Weighted clusters for the spin-1/2 Heisenberg model on the stacked kagome lattice, J = (0.6, 1)

Spins 1/2 sit on the infinite stacked kagome lattice (identical layers directly above each other). Its 3D cell has three sites (A1 to A3), and A2(0,1,0) is A2 shifted by (0,1,0) cells. Each cell's nine bonds form two symmetry classes:
class 1, J₁ = 0.6: A1–A2, A1–A2(0,1,0), A1–A3, A1–A3(−1,1,0), A2–A3, A2–A3(−1,0,0) (in a layer, making sheets)
class 2, J₂ = 1: A1–A1(0,0,1), A2–A2(0,0,1), A3–A3(0,0,1) (between layers, making chains)
H = Σ J Sᵢ·Sⱼ counts each bond once, with ħ = 1. Bound the ground-state energy per site, e.

Bounds are rounded outwards (lower ones down, upper ones up), and a tiny safety margin can shift even round values. Unless stated otherwise, gaps and percentages come from the printed numbers.

Let c₁, c₂ be the means of ⟨S·S⟩ over each class. Then e = 1.2 c₁ + c₂. Adding angular momenta shows 2c₁ + 2c₂ ≥ −3/2 on a four-arm star (A1, A2, A3, A1(0,0,1), A1(0,0,−1)) and 4c₁ + 2c₂ ≥ −2 on a six-arm star (A1, A2, A3, A1(0,0,1), A1(0,0,−1), A2(0,1,0), A3(−1,1,0)). Multiplying by 0.4 and 0.1 and summing gives e ≥ −0.8000.

Any state bounds e from above. These repeat a unit along the given cell vectors, perhaps with commuting or disjoint gates on top, so that interval arithmetic can evaluate them on the infinite lattice.
optimized unit | repeated by | e ≤
six unentangled spins | (1,0,0) (0,1,0) (0,0,2) | −0.4 + 10⁻⁶
six spins with 18 commuting gates exp(−iθSᶻSᶻ), one a bond, in local axes | (1,0,0) (0,1,0) (0,0,2) | −0.5224
one 12-site cluster | (1,0,0) (0,1,2) (0,1,−2) | −0.5017
one 12-site cluster joined by three 4-site gates | (1,0,0) (0,1,0) (0,0,4) | −0.5371

For Anderson's cluster bound, spread one cell's total couplings, 3.6 for c₁ and 3 for c₂, over the matching terms in a cluster, to make an operator W. Averaged over its symmetry copies, ⟨W⟩ = 3e in the ground state, so e ≥ λ/3 for its lowest eigenvalue λ. The weights can be tuned, and other terms added with weights that cancel over equivalent places, since neither changes that average. These are six of 43 clusters tried with tuned weights, each the best trade-off of bound and simplicity in its size range, except II, picked as a weaker contrast:
I, a class-1 triangle with two of its twelve neighbours: A1, A2, A3, A2(0,0,1), A2(0,0,−1)
II, a square with two of its 14 neighbours: A1, A2, A2(0,0,1), A1(0,0,1), A3, A3(0,0,1)
III, A1 with its six neighbours: A1, A1(0,0,1), A1(0,0,−1), A2, A3, A2(0,1,0), A3(−1,1,0)
IV, A1 with its six neighbours and four further sites: A1, A1(0,0,1), A1(0,0,−1), A1(0,0,2), A1(0,0,−2), A1(0,0,3), A1(0,0,−3), A2, A3, A2(0,1,0), A3(−1,1,0)
V, A1 with its six neighbours and six further sites: A1, A1(0,0,1), A1(0,0,−1), A1(0,0,2), A1(0,0,−2), A1(0,0,3), A1(0,0,−3), A1(0,0,4), A1(0,0,−4), A2, A3, A2(0,1,0), A3(−1,1,0)
VI, a class-2 bond with its ten neighbours and four further sites: A1, A1(0,0,1), A1(0,0,−1), A1(0,0,2), A1(0,0,−2), A1(0,0,3), A1(0,0,−3), A1(0,0,4), A2, A3, A2(0,1,0), A2(0,0,1), A3(0,0,1), A2(0,1,1), A3(−1,1,0), A3(−1,1,1)

The table has certified lower bounds on e, with the number of free weights in brackets. The gap is from a row's best bound to the best trial state's energy, relative to that energy's magnitude, 0.5371.
cluster | sites | bonds by class | equal weights | tuned weights | added pair terms | added four-site terms | gap | seconds
I | 5 | 3+2 | −0.8001 | −0.6774 (1) | none free | none free | 26% | <0.1
II | 6 | 6+3 | −0.8652 | none free | none free | none free | 61% | <0.1
III | 7 | 6+2 | −0.8001 | −0.6450 (1) | none free | none free | 20% | <0.1
IV | 11 | 6+6 | −0.7728 | −0.6287 (3) | −0.6208 (7) | −0.6188 (25) | 15% | 2
V | 13 | 6+8 | −0.7671 | −0.6282 (4) | −0.6199 (13) | −0.6164 (109)* | 15% | 44
VI | 16 | 12+11 | −0.7253 | −0.6226 (5) | −0.6106 (15) | not run | 14% | 25
A * marks a search that stopped early. On VI, tuned weights close 55% of the gap from −0.7253 and added pair terms 6.4%. The 5 sites of I beat the 6 of II by 0.1878.

Number the sites of IV from 1 to 11. Each row's terms share its weight evenly.
for | terms | equal weight | mean in a ground state of that W | tuned weight
c₁ | 1–8, 1–9, 1–10, 1–11 | 2.4 | 0.000 | 2.962
c₁ | 8–9, 10–11 | 1.2 | −0.750 | 0.638
c₂ | 1–2, 1–3 | 1 | −0.462 | 2.268
c₂ | 2–4, 3–5 | 1 | −0.347 | 0.555
c₂ | 4–6, 5–7 | 1 | −0.610 | 0.177
Equal weights let c₁ be −0.750 on 8–9 but 0.000 on the equivalent 1–8. Tuning gives these two terms the weights 0.32 and 0.74, and both means become −0.176 in a mixture of the tuned W's lowest states. For total Sᶻ = 1/2, 3/2, 5/2, 7/2, 9/2, W's lowest levels are −1.8860, −1.8860, −1.8860, −1.6835, −1.4375, and no other sector goes below the least of them. With these rounded weights, interval Cholesky factorization proves W ≥ −1.8861, so e ≥ −0.6287.

That optimum still tells apart operators that the lattice makes equivalent. Added terms equalize the sets (a) and (b) in turn, each the best of up to four tried, using three of the four further free weights.
set | added terms | mean just before its turn | weight
(a) | S·S on 1–6, 1–7 | −0.143 | 0.412
(a) | S·S on 2–5, 3–4 | −0.241 | −0.412
(b) | S·S on 1–4, 1–5 | 0.200 | −0.57
(b) | S·S on 2–3 | 0.203 | 0.177
(b) | S·S on 2–6, 3–7 | 0.215 | 0.393
The five earlier weights are now 2.956, 0.644, 2.556, 0.286, 0.158. With this rounding, W ≥ −1.8626, so e ≥ −0.6209, a gain of 0.0078. With unrounded weights, the two steps bring 80% and 20% of the gain. The table's −0.6208 comes from a separate certificate, with all seven free weights tuned to seven decimals.

The best lower bound is the table's entry for VI with added pair terms, whose certificate isn't printed. So −0.6106 ≤ e ≤ −0.5371, which is 0.1371 to 0.2106 below the unentangled state's −0.4. Diagonalizing 18 sites with periods (1,0,2) (1,−1,−2) (0,1,−2) gives an uncertified −0.5938.
uncertified mean | optimum of cluster VI | best trial state | difference × coefficient in e
c₁ | −0.1666 | −0.1254 | 0.0494
c₂ | −0.4106 | −0.3866 | 0.0240
The last column adds up to 0.0734, which differs from cluster VI's gap of 0.0735 owing to rounding.

Retuning cluster V, without added terms, at other values of J₁ gives these bounds, beside its uncertified means:
J₁ | e ≥ | c₁ | c₂
0 | −0.4516 | −0.01 | −0.45
0.2 | −0.4967 | −0.14 | −0.44
0.4 | −0.5594 | −0.17 | −0.43
0.8 | −0.7004 | −0.18 | −0.41
1 | −0.7751 | −0.19 | −0.39
1.4 | −0.9365 | −0.21 | −0.35
Used as a trial state at another J₁, the original ground state has energy e + (2c₁)(J₁ − 0.6), which can't be below that row's bound. Since e ≤ −0.5371, J₁ = 1.4 gives c₁ ≥ (−0.9365 + 0.5371)/1.6 ≥ −0.250 and J₁ = 0 gives c₁ ≤ (−0.4516 + 0.5371)/(−1.2) ≤ −0.071.